A bulk donor with Weyl spin–orbit coupling

In effective atomic units, H = ½p² + σ·p − 1/r, with Pauli matrices σ. Enclose E, the lowest level with total angular momentum J = 1/2, in the 3D continuum.

Bounds are rounded outwards (lower ones down, upper ones up), and each ε up to which W ≥ 0 is proved is rounded down. Gaps and percentages come from the printed numbers.

Without the attraction, H₀ has the lowest band ½p² − √(p_x² + p_y² + p_z²). Its minimum is at |p| = 1, where the energy is E₀ = −1²/2 = −0.5.

Absorbing the coupling into a matrix gauge field costs at most (1 + 1 + 1)/2, so the diamagnetic inequality gives E ≥ −0.5 − 1.5 = −2. Giving 0.245p² to the attraction puts its lowest level in this sector, n = 1, at −0.5/0.49. Then the band of H₀ − 0.245p² starts at −1²/1.02 = −50/51. Together, E ≥ −2.0009. From above, the trial function e^(−λr) with nℓ = 1s has ⟨H⟩ = 0.5λ² − λ, and λ = 1 gives E ≤ −0.5.

To prove E ≥ ε, show that H − ε has no negative eigenvalue. For a share t of the kinetic energy, write H − ε = [t(p² + λ²)/2 − 1/r] + W. The bracket is diagonal in the Sturmians, which are Coulomb functions with the common exponent λ and ⟨1/r⟩ = 1, here times i^ℓ. Its entries are tλn − 1, with n = radial nodes + ℓ + 1, so only the first few are negative. If W ≥ 0, then W ≥ WP(PWP)⁻¹PW for any projector P (Aronszajn), and with P on a few Sturmians that leaves a finite matrix. For one function φ, with w = ⟨s, Wφ⟩ on each Sturmian s, the determinant changes sign, so that one negative eigenvalue is lifted, if ⟨φ, Wφ⟩ + Σw²/(tλn − 1) < 0. Sturmians left out of a table have w = 0.

Take t = 0.42, λ = 1.8 and ε = −1.55. Then the band of H₀ − 0.21p² starts at −1²/1.16 = −25/29. That is at least ε + tλ²/2 = −0.8696, so W ≥ 0. For the single Sturmian φ with nℓ = 1s,
  Wφ = [1.044/r − 0.07 + σ·p]φ.
The table has each operator's element between s and φ at λ = 1. By scaling, w is their sum with the weights −0.07/1.8 ≈ −0.038889 and 1, plus 1.044 for s = φ.
s (nℓ) | overlap | σ·p | w | tλn − 1 | w²/(tλn − 1)
1s | 1 | 0 | 1.005 | −0.244 | −4.139
2s | −√2/2 | 0 | 0.02750 | 0.512 | 0.0015
2p | 0 | −√6/2 | −1.225 | 0.512 | 2.931
The last column and ⟨φ, Wφ⟩ = 1.005 add up to −0.20 < 0. That lifts the bracket's only negative entry, so E ≥ −1.55.

A mixture φ = Σ c·s does better, at t = 0.33, λ = 2 and ε = −1.423. Then the band of H₀ − 0.165p² starts at −1²/1.34 = −50/67. That covers ε + tλ²/2 = −0.763. With ⟨X⟩ for ⟨s, Xφ⟩ at λ = 2,
  w = ⟨s, Wφ⟩ = 1.34·n·c − 0.577⟨1⟩ + ⟨σ·p⟩.
s (nℓ) | c | ⟨1⟩ | ⟨σ·p⟩ | w | tλn − 1 | w²/(tλn − 1)
1s | 20 | 10.707 | −12.247 | 8.375 | −0.34 | −206.3
2s | −2 | −8.459 | 1.732 | 1.253 | 0.32 | 4.906
2p | 10 | 10.500 | −25.202 | −4.461 | 0.32 | 62.19
3s | −1 | −0.2753 | 7.071 | 3.210 | 0.98 | 10.51
3p | −1 | −6.500 | 3.464 | 3.195 | 0.98 | 10.42
4s | 0 | 0.8660 | −1.225 | −1.725 | 1.64 | 1.814
4p | 0 | 0.7906 | 2.236 | 1.780 | 1.64 | 1.932
Here Σ cw = 114.0 and the last column sums to −114.5. Their total is negative, so E ≥ −1.423.

Now P takes all Sturmians with n ≤ N. The upper bound is Rayleigh–Ritz's in the same shells, with its own λ, and both are checked in interval arithmetic.
N | functions | λ | t | lower | upper | gap/binding | seconds, given λ
1 | 1 | 1.7 | 0.44 | −1.55 | −0.50 | 1.1 | 0.007
2 | 3 | 1.7 | 0.41 | −1.440 | −1.362 | 0.085 | 0.007
3 | 5 | 1.7 | 0.4 | −1.4180 | −1.402 | 0.018 | 0.007
5 | 9 | 1.7 | 0.4 | −1.413760 | −1.41343 | 3.6e-4 | 0.008
7 | 13 | 1.7 | 0.4 | −1.4136762 | −1.4136703 | 6.5e-6 | 0.007
10 | 19 | 1.7 | 0.4 | −1.413674636 | −1.413674624 | 1.3e-8 | 0.008
The binding energy obeys 0.913674624 ≤ E₀ − E ≤ 0.913674636, and relative gaps use its lower end. The earlier lower bounds fall short of the best upper one by 64% (diamagnetic inequality), 64% (shared kinetic energy), 15% (one-function projection) and 1.0% (mixture).

Perturbation theory from −1/2 adds −1.5 (ℓ = 1) at second order. Its total, −2.000, is below the best lower bound by 64% of the binding energy.

At N = 5 and λ = 1.7, a small t leaves more Sturmians with tλn < 1, and a large t makes W ≥ 0 fail sooner:
t | 1/(tλ) | W ≥ 0 is proved up to ε = | lower
0.04 | 14.7 | −0.5787 | none found
0.1 | 5.88 | −0.7001 | none found
0.2 | 2.94 | −0.9140 | −1.4148
0.4 | 1.47 | −1.4114 | −1.413760
0.69 | 0.853 | −2.6100 | −2.62

The best Ritz function's moments (uncertified), with the first trial's in brackets, are ⟨1/r⟩ ≈ 1.33 (1.00), ⟨r⟩ ≈ 1.06 (1.50) and ⟨σ·p⟩ ≈ −1.50 (0). The weights of ℓ = 0 and 1 are 0.6245 and 0.3755.

Other levels, bounded the same way:
sector | level | lower | upper | level − E ≥ | ≤
J = 3/2 | 1 | −0.93163 | −0.93162 | 0.48204 | 0.48206
J = 5/2 | 1 | −0.78836 | −0.78834 | 0.62531 | 0.62534

Varying a factor on the coupling:
factor | E₀ | binding at least | at most
0.3 | −0.045 | 0.57342 | 0.57343
0.7 | −0.245 | 0.76330 | 0.76335
1 | −0.5 | 0.91367 | 0.91368
1.4 | −0.98 | 1.10942 | 1.10943